XY network of six spins with a staggered mode

With Pauli matrices X, Y, Z, and no cut-off on the quanta, whose energy is the unit,
H = h + a†a + gV(a + a†), g = 0.4,
h = −0.5(X₁X₂ + Y₁Y₂ + X₁X₄ + Y₁Y₄ + X₁X₆ + Y₁Y₆ + X₂X₃ + Y₂Y₃ + X₂X₅ + Y₂Y₅ + X₂X₆ + Y₂Y₆ + X₃X₄ + Y₃Y₄ + X₃X₅ + Y₃Y₅ + X₃X₆ + Y₃Y₆ + X₄X₅ + Y₄Y₅ + X₅X₆ + Y₅Y₆),
V = Z₁ − Z₂ + Z₃ − Z₄ + Z₅ − Z₆.
Enclose the lowest energy E.

Bounds are rounded outwards (lower ones down, upper ones up). Gaps come from the printed numbers.

h has the lowest level −6.729. With |A|² = A†A, dropping |a + gV|² leaves h − 0.16V² ≥ −8.894, where
V² = 6 − 2(Z₁Z₂ − Z₁Z₃ + Z₁Z₄ − Z₁Z₅ + Z₁Z₆ + Z₂Z₃ − Z₂Z₄ + Z₂Z₅ − Z₂Z₆ + Z₃Z₄ − Z₃Z₅ + Z₃Z₆ + Z₄Z₅ − Z₄Z₆ + Z₅Z₆).
The bound ignores the commutators
C = [h, V] = −2i(X₁Y₂ − Y₁X₂ + X₁Y₄ − Y₁X₄ + X₁Y₆ − Y₁X₆ − X₂Y₃ + Y₂X₃ − X₂Y₅ + Y₂X₅ + X₃Y₄ − Y₃X₄ + X₃Y₆ − Y₃X₆ − X₄Y₅ + Y₄X₅ + X₅Y₆ − Y₅X₆),
D = [V, C] = 8(X₁X₂ + Y₁Y₂ + X₁X₄ + Y₁Y₄ + X₁X₆ + Y₁Y₆ + X₂X₃ + Y₂Y₃ + X₂X₅ + Y₂Y₅ + X₃X₄ + Y₃Y₄ + X₃X₆ + Y₃Y₆ + X₄X₅ + Y₄Y₅ + X₅X₆ + Y₅Y₆),
C†C = 72 − 8(Z₁Z₂ + Z₁Z₄ + Z₁Z₆ + Z₂Z₃ + Z₂Z₅ + Z₃Z₄ + Z₃Z₆ + Z₄Z₅ + Z₅Z₆) + 24(X₁X₃ + Y₁Y₃ + X₁X₅ + Y₁Y₅ + X₂X₄ + Y₂Y₄ + X₂X₆ + Y₂Y₆ + X₃X₅ + Y₃Y₅ + X₄X₆ + Y₄Y₆) − 8(X₁X₂Y₃Y₄ + X₁Y₂Y₃X₄ + Y₁X₂X₃Y₄ + Y₁Y₂X₃X₄ + X₁X₂Y₃Y₆ + X₁Y₂Y₃X₆ + Y₁X₂X₃Y₆ + Y₁Y₂X₃X₆ + X₁X₂Y₄Y₅ + X₁Y₂X₄Y₅ + Y₁X₂Y₄X₅ + Y₁Y₂X₄X₅ + X₁X₂Y₅Y₆ + X₁Y₂Y₅X₆ + Y₁X₂X₅Y₆ + Y₁Y₂X₅X₆ + X₁Y₃X₄Y₆ + X₁Y₃Y₄X₆ + Y₁X₃X₄Y₆ + Y₁X₃Y₄X₆ + X₁X₄Y₅Y₆ + X₁Y₄Y₅X₆ + Y₁X₄X₅Y₆ + Y₁Y₄X₅X₆ + X₂X₃Y₄Y₅ + X₂Y₃Y₄X₅ + Y₂X₃X₄Y₅ + Y₂Y₃X₄X₅ + X₂X₃Y₅Y₆ + X₂Y₃X₅Y₆ + Y₂X₃Y₅X₆ + Y₂Y₃X₅X₆ + X₃X₄Y₅Y₆ + X₃Y₄Y₅X₆ + Y₃X₄X₅Y₆ + Y₃Y₄X₅X₆) + 16(X₁Y₂X₃Y₄ + Y₁X₂Y₃X₄ + X₁Y₂X₃Y₆ + Y₁X₂Y₃X₆ + X₁Y₂Y₄X₅ + Y₁X₂X₄Y₅ + X₁Y₂X₅Y₆ + Y₁X₂Y₅X₆ + X₁X₃Y₄Y₆ + Y₁Y₃X₄X₆ + X₁Y₄X₅Y₆ + Y₁X₄Y₅X₆ + X₂Y₃X₄Y₅ + Y₂X₃Y₄X₅ + X₂Y₃Y₅X₆ + Y₂X₃X₅Y₆ + X₃Y₄X₅Y₆ + Y₃X₄Y₅X₆).

Eigenstates have ⟨[H, Va]⟩ = ⟨(C − V)a − gV²⟩ = 0. Adding cg times this and its adjoint turns the square into |a + g(1 − c)V − gcC|², and leaves h − g²[(1 + c²)V² − c(1 − c)D + c²C†C]. Its lowest level, a lower bound on E for any c, is at least −8.327 at c = 0.05, −7.910 at 0.1, −7.631 at 0.15, −8.387 at 0.2 and −9.690 at 0.25 (near the best of eleven values tried, 20 ms in all). For c = 0.15 the operator is
h − 0.1636V² + 0.0204D − 0.0036C†C.

The adiabatic bound works with the coordinate q = (a + a†)/2 instead. The zero-point energy of an oscillator of frequency κ gives a†a ≥ (1 − κ²)q² − (1 − κ)/2, and what is left can be minimized at each q. The lowest level of h + 0.8qV is concave in q, so it lies above its chords, and its slope is at most 4.8 in size. At q = 0, ±0.4, …, ±2.8 it is at least −6.729, −6.931, −7.533, −8.505, −9.779, −11.265, −12.886, −14.593. With κ = 0.05 the worst piece is −3.835 − 3.715q + 0.9975q² − 0.475, at q ≈ 1.862, so E ≥ −7.769. A finer and wider grid gives −7.753 at κ = 0.05, and a coherent state at q = 1.9 gives E ≤ −7.267.

Ritz gives −6.991 with 1 quantum, −7.100 with 2, −7.247 with 4, −7.405 with 8 and −7.436799 with 16. From below, E ≥ x if every 64×64 pivot Fₙ = h + n − x − (n + 1)g²VFₙ₊₁⁻¹V is positive, where a completed square shows Fₙ ≥ n/2 for large n. With that and Ritz at 36 quanta, E is in [−7.4368188, −7.4368187] (0.2 s). Relative to the shift from h's level (≈ 0.708) the gaps are 206% (square), 27% (commutator) and 45% (adiabatic).

uncertified means | h | V² | D | C†C
lowest level at c = 0 | −5.81 | 19.26 | 81.04 | 85.70
at c = 0.15 | −5.47 | 21.26 | 76.71 | 69.97
Ritz state, with ⟨a†a⟩ ≈ 2.6 | −4.37 | 23.04 | 60.53 | 166.79

As g varies, with the lower bounds on the left:
g | square | commutator (c) | adiabatic (κ) | E | coherent state
0.1 | −6.824 | −6.760 (0.15) | −6.753 (0.96) | [−6.746, −6.745] | −6.728
0.2 | −7.132 | −6.860 (0.15) | −6.820 (0.82) | [−6.801, −6.800] | −6.728
0.3 | −7.745 | −7.066 (0.15) | −6.965 (0.55) | [−6.924, −6.923] | −6.728
0.4 | −8.894 | −7.631 (0.15) | −7.753 (0.05) | [−7.437, −7.436] | −7.267
0.6 | −14.181 | −13.654 (0.05) | −14.030 (0) | [−13.544, −13.543] | −13.529
0.8 | −23.614 | −23.387 (0.03) | −23.848 (0) | [−23.351, −23.350] | −23.346